Quantum bond vibrations in a C₂₆H₁₆ skeleton with six six-membered rings

In a Su–Schrieffer–Heeger model without Coulomb terms, 26 π electrons in all, each of spin ½, move on 26 carbon atoms, bonded along 1–2–3–4–5–6–7–8–9–10–11–12–13–14–1, 4–13, 5–10, 6–18–19–20–21–22–17–18, 7–15–16–17, 20–26–25–24–23–21. The one-electron matrix h has −t on each of the 31 bonds, and each t is the coordinate of its own untruncated oscillator, with the potential (t − 1)²/κ and the quantum ω. In units of an unstrained bond's hopping, κ = 0.8 and ω = 0.1. Enclose the ground energy E, counted from the free oscillators' zero-point energy.

Bounds are rounded outwards (lower ones down, upper ones up), and both terms of a bond's energy are rounded so as to lower it. The tables' gaps come from the printed numbers.

At t = 1, det(x + h) = (x − 1)(x + 1)(x²⁴ − 30x²² + 389x²⁰ − 2873x¹⁸ + 13410x¹⁶ − 41486x¹⁴ + 86718x¹² − 122435x¹⁰ + 114638x⁸ − 68428x⁶ + 24281x⁴ − 4515x² + 324). The occupied Hückel levels are −2.566, −2.343, −2.099, −1.821, −1.556, −1.491, −1.308, −1.266, −1.080, −1.000, −0.708, −0.635, −0.420, which before rounding give −36.585. A Lewis structure that doubles 1–14, 2–3, 4–13, 5–10, 6–7, 8–9, 11–12, 15–16, 17–22, 18–19, 20–26, 21–23, 24–25, at t = 1.8, gives E ≤ −13·2.8 = −36.4.

At any geometry the electrons' energy is at least −tr|X|, with X = h − μ, and tr|X| ≤ tr(A + XA⁻¹X)/2 for every matrix A > 0. That is quadratic in the t's, so H lies above a set of softened harmonic oscillators. For μ = 0 and a diagonal A, each atom adds −A/2. A bond gains −ct², with c the mean of 1/A on its two atoms, and its ground energy is −c/(1 − κc) + (ω/2)(√(1 − κc) − 1).
A = 2.4, as in McClelland's bound, gives E ≥ −26·1.2 − 31(0.625 + 0.0092) = −50.8602. Better, take A = 2.2 on the 16 atoms with two bonds and 2.6 on the ten atoms with three bonds:
nine bonds of type 2–2: c = 5/11, 1 − κc = 7/11, energy −0.7143 − 0.0102
14 bonds of type 2–3: c = 60/143, 1 − κc = 95/143, energy −0.6316 − 0.0093
eight bonds of type 3–3: c = 5/13, 1 − κc = 9/13, energy −0.5556 − 0.0084
So E ≥ −(16·2.2 + 10·2.6)/2 − 9·0.7245 − 14·0.6409 − 8·0.564 = −50.6051.

From above, relaxing the bonds to t = 1 + κp, with p the bond order, moves the levels to −3.70, −3.42, −3.09, −2.70, −2.32, −2.21, −1.94, −1.89, −1.57, −1.48, −1.12, −1.01, −0.73, at an elastic cost of 8.929. From the unrounded levels, that determinant gives E ≤ −45.467, and mixing in states with one phonon and one electron–hole pair gives E ≤ −45.571 (50 ms). The unrounded levels' HOMO–LUMO gap goes from 0.840 to 1.460. The tables give upper minus lower bound relative to the upper bound's gain over Hückel, here 8.986. The choice A = |X|, with μ at the Fermi level, makes the inequality exact at one geometry. At the relaxed one its diagonal is 2.03, 2.03, 1.98, 2.28, 2.23, 2.22, 2.28, 1.98, 1.98, 2.29, 1.98, 1.97, 2.30, 1.98, 1.98, 1.96, 2.30, 2.28, 1.88, 2.31, 2.32, 1.87, 1.96, 2.02, 2.02, 1.96. The first two rows are worked above, and each later bound is a separate certificate with a full matrix A.
A | E ≥ | gap
a number | −50.8602 | 59%
by number of bonds | −50.6051 | 56%
|X| with every t ≈ 1.47 | −46.136 | 6.3%
|X| at the relaxed geometry | −45.894 | 3.6%
optimized (50 ms) | −45.889 | 3.5%

At the relaxed geometry the comparison potential touches the true one and is convex, so for classical nuclei that geometry is the global minimum (to 10⁻⁶ in energy). The optimized A leaves frequencies of 0.62 to 0.83 times ω. Against the determinant it loses 0.422, 1.1% of that in the potential's minimum and 98.9% in zero-point energy, while the phonon admixture gains 0.104. Uncertified:
bonds | Hückel p | relaxed t | mean t in the lower bound
1–2 | 0.62 | 1.48 | 1.48
1–14 | 0.71 | 1.58 | 1.58
2–3 | 0.71 | 1.58 | 1.57
3–4 | 0.58 | 1.46 | 1.46
4–5 | 0.48 | 1.36 | 1.36
4–13 | 0.54 | 1.46 | 1.45
5–6 | 0.53 | 1.42 | 1.42
5–10 | 0.56 | 1.48 | 1.47
6–7 | 0.57 | 1.49 | 1.48
6–18 | 0.46 | 1.34 | 1.34
7–8, 9–10 | 0.54 | 1.42 | 1.42
7–15 | 0.51 | 1.36 | 1.37
8–9 | 0.74 | 1.61 | 1.60
10–11 | 0.52 | 1.38 | 1.38
11–12 | 0.77 | 1.64 | 1.63
12–13 | 0.51 | 1.38 | 1.38
13–14 | 0.57 | 1.45 | 1.45
15–16 | 0.77 | 1.66 | 1.64
16–17 | 0.50 | 1.36 | 1.36
17–18 | 0.50 | 1.40 | 1.40
17–22 | 0.62 | 1.52 | 1.51
18–19 | 0.64 | 1.53 | 1.52
19–20 | 0.59 | 1.47 | 1.47
20–21 | 0.49 | 1.41 | 1.40
20–26, 21–23 | 0.54 | 1.41 | 1.41
21–22 | 0.59 | 1.48 | 1.47
23–24, 25–26 | 0.73 | 1.62 | 1.61
24–25 | 0.59 | 1.43 | 1.44

one change | range of relaxed t | E ≥, relaxed A | E ≥, optimized A | E ≤ | gap
ω = 0.03 | as above | −45.595 | −45.595 | −45.499 | 1.1%
ω = 0.3 | as above | −46.746 | −46.708 | −45.751 | 10%
ω = 0.5 | as above | −47.599 | −47.497 | −45.901 | 17%
ω = 1 | as above | −49.729 | −49.372 | −46.201 | 33%
κ = 0.1 | 1.05 to 1.08 | −37.758 | −37.758 | −37.709 | 4.4%
κ = 0.2 | 1.09 to 1.16 | −38.927 | −38.926 | −38.832 | 4.2%
κ = 0.3 | 1.14 to 1.24 | −40.092 | −40.091 | −39.955 | 4.0%
κ = 1.2 | 1.48 to 2.01 | −50.521 | −50.514 | −50.078 | 3.2%
κ = 1.5 | 1.58 to 2.29 | −53.994 | −53.984 | −53.471 | 3.0%